Moment hierarchy for the spin-1/2 anisotropic XY model on the pendant-spin octahedral lattice, J = (1, 1), η = −0.5

Spins 1/2 with Pauli matrices X, Y, Z sit on the infinite octahedral lattice with one extra site hanging from every site. Its 3D cell has six sites (A1 to A3, B1 to B3), and A2(−1,0,0) is A2 shifted by (−1,0,0) cells. Each cell's 15 bonds form two symmetry classes:
class 1, J₁ = 1: A1–A2, A1–A2(−1,0,0), A1–A2(0,0,1), A1–A2(−1,0,1), A1–A3, A1–A3(−1,0,0), A1–A3(0,1,0), A1–A3(−1,1,0), A2–A3, A2–A3(0,1,0), A2–A3(0,0,−1), A2–A3(0,1,−1) (making a connected net)
class 2, J₂ = 1: A1–B1, A2–B2, A3–B3 (to the pendant sites, making dimers)
H = Σ J (XᵢXⱼ + η YᵢYⱼ) counts each bond once, with η = −0.5. Bound the ground-state energy per site, e.

Bounds and proved ranges are rounded outwards (lower ends down, upper ends up). Gaps and percentages come from the printed numbers.

Let x₁, x₂ be the means of ⟨XX⟩ over each class and y₁, y₂ those of ⟨YY⟩ over each class. Then e = 2x₁ + 0.5 x₂ − y₁ − 0.25 y₂. One bond splits into blocks with ZZ = −1 and 1, with levels −0.5, 0.5, −1.5, 1.5. Term by term, e ≥ −(5/2) × 1.5 = −3.7500.

Any state bounds e from above. These repeat a unit along the given cell vectors, perhaps with commuting or disjoint gates on top, so that interval arithmetic can evaluate them on the infinite lattice.
optimized unit | repeated by | e ≤
six unentangled spins | (1,0,0) (0,1,0) (0,0,1) | −1.3265
six spins with 15 commuting gates exp(−iθSᶻSᶻ), one a bond, in local axes | (1,0,0) (0,1,0) (0,0,1) | −1.4196
one 12-site cluster | (1,1,0) (1,0,1) (0,1,1) | −1.3954
one 12-site cluster joined by two 4-site gates | (1,1,0) (1,0,1) (0,1,1) | −1.4135

The matrix ⟨P†Q⟩ over any list of operators is positive semidefinite in every state. A ground state averaged over symmetries keeps its energy, so entries can be equated under translations and 48 point operations, and many vanish or coincide by spin symmetries and time reversal. Optimizing over the remaining entries, or moments, is a semidefinite program, whose dual certificate is verified in interval arithmetic. Lists are centred on A1 and B1, with 1 included, and reach is the sum of an operator's sites' distances from the centre, in bonds. For example, with A1, A2, B1, A3 as sites 0 to 3, the matrix's real part includes
P \ Q | X₀ | X₁ | X₂ | iZ₀Y₂ | iZ₀Y₃
X₀ | 1 | x₁ | x₂ | y₂ | y₁
X₁ | x₁ | 1 | ⟨X₁X₂⟩ | 0 | 0
X₂ | x₂ | ⟨X₁X₂⟩ | 1 | −⟨Z₀Z₂⟩ | 0
iZ₀Y₂ | y₂ | 0 | −⟨Z₀Z₂⟩ | 1 | ⟨Y₂Y₃⟩
iZ₀Y₃ | y₁ | 0 | 0 | ⟨Y₂Y₃⟩ | 1

rung | operators added (how many at each centre) | moments | e ≥ | relative gap to −1.4196 | uncertified x₁, x₂, y₁, y₂ | seconds
1 | X, Y, Z to reach 1 (30+6); H's own bond strings to reach 1 (18+2) | 21 | −1.9517 | 37% | −0.39, −0.70, 0.65, 0.72 | <0.1
2 | X, Y, Z to reach 3 (438+144); H's own bond strings to reach 4 (210+34) | 790 | −1.7948 | 26% | −0.28, −0.57, 0.74, 0.81 | 2
3 | other Pauli strings on bonds to reach 2 (119+7) | 996 | −1.5370 | 8.3% | −0.26, −0.61, 0.54, 0.66 | 3
4 | other Pauli strings on bonds to reach 4 (735+119) | 2604 | −1.5279 | 7.6% | −0.26, −0.62, 0.54, 0.64 | 14

Starting from rung 3's −1.5370, each group of operators is either dropped or extended by one shell:
operators | e ≥ if dropped | next reach (how many) | moments | e ≥ if extended
X, Y, Z | −1.6498 | not run | – | –
H's own bond strings | −1.5762 | not run | – | –
other Pauli strings on bonds | −1.7948 | 3 (455+63) | 1968 | −1.5281
Dropping other Pauli strings on bonds costs most, 0.2578 or 220% of that rung's gap.

Rung 4 raises the −3.7500 found by hand to −1.5279, with a separate certificate that isn't printed. So −1.5279 ≤ e ≤ −1.4196, which is 0.0931 to 0.2014 below the unentangled state's −1.3265. Minimizing and maximizing a mean under rung 3 and e ≤ −1.4196 bounds it too.
symmetry-averaged mean | rung 4, uncertified | best trial state | proved range
x₁ | −0.262 | −0.158 | −0.334 to −0.064
x₂ | −0.616 | −0.438 | −0.959 to −0.090
y₁ | 0.536 | 0.704 | not run
y₂ | 0.644 | 0.722 | 0.042 to 0.981
XX on A1–A1(1,0,0) (2 steps) | 0.428 | not run | −0.095 to 0.823
XX on A1–A1(0,1,0) (2 steps) | 0.176 | not run | −0.216 to 0.783
XX on A1–B1(1,0,0) (3 steps) | −0.466 | not run | −0.850 to 0.252
XX on A1–B1(0,1,0) (3 steps) | −0.191 | not run | not run

At other values of η, rung 3 and a state with commuting gates, its repeating unit and angles chosen afresh for each row, give these bounds, beside the rung's uncertified means:
η | e ≥ | e ≤ | relative gap | x₁ | x₂ | y₁ | y₂ | XX on A1–A1(1,0,0)
−1.1 | −2.8402 | −2.8287 | 0.41% | −0.06 | −0.14 | 0.96 | 0.98 | 0.03
−0.9 | −2.3626 | −2.3444 | 0.78% | −0.08 | −0.18 | 0.94 | 0.97 | 0.06
−0.7 | −1.9043 | −1.8680 | 1.9% | −0.12 | −0.27 | 0.86 | 0.92 | 0.14
−0.3 | −1.3188 | −1.2314 | 7.1% | −0.32 | −0.87 | 0.25 | 0.60 | 0.58
−0.1 | −1.2036 | −1.1848 | 1.6% | −0.33 | −0.99 | 0.05 | 0.65 | 0.62
0.3 | −1.2940 | −1.2301 | 5.2% | −0.33 | −0.96 | −0.10 | −0.63 | 0.61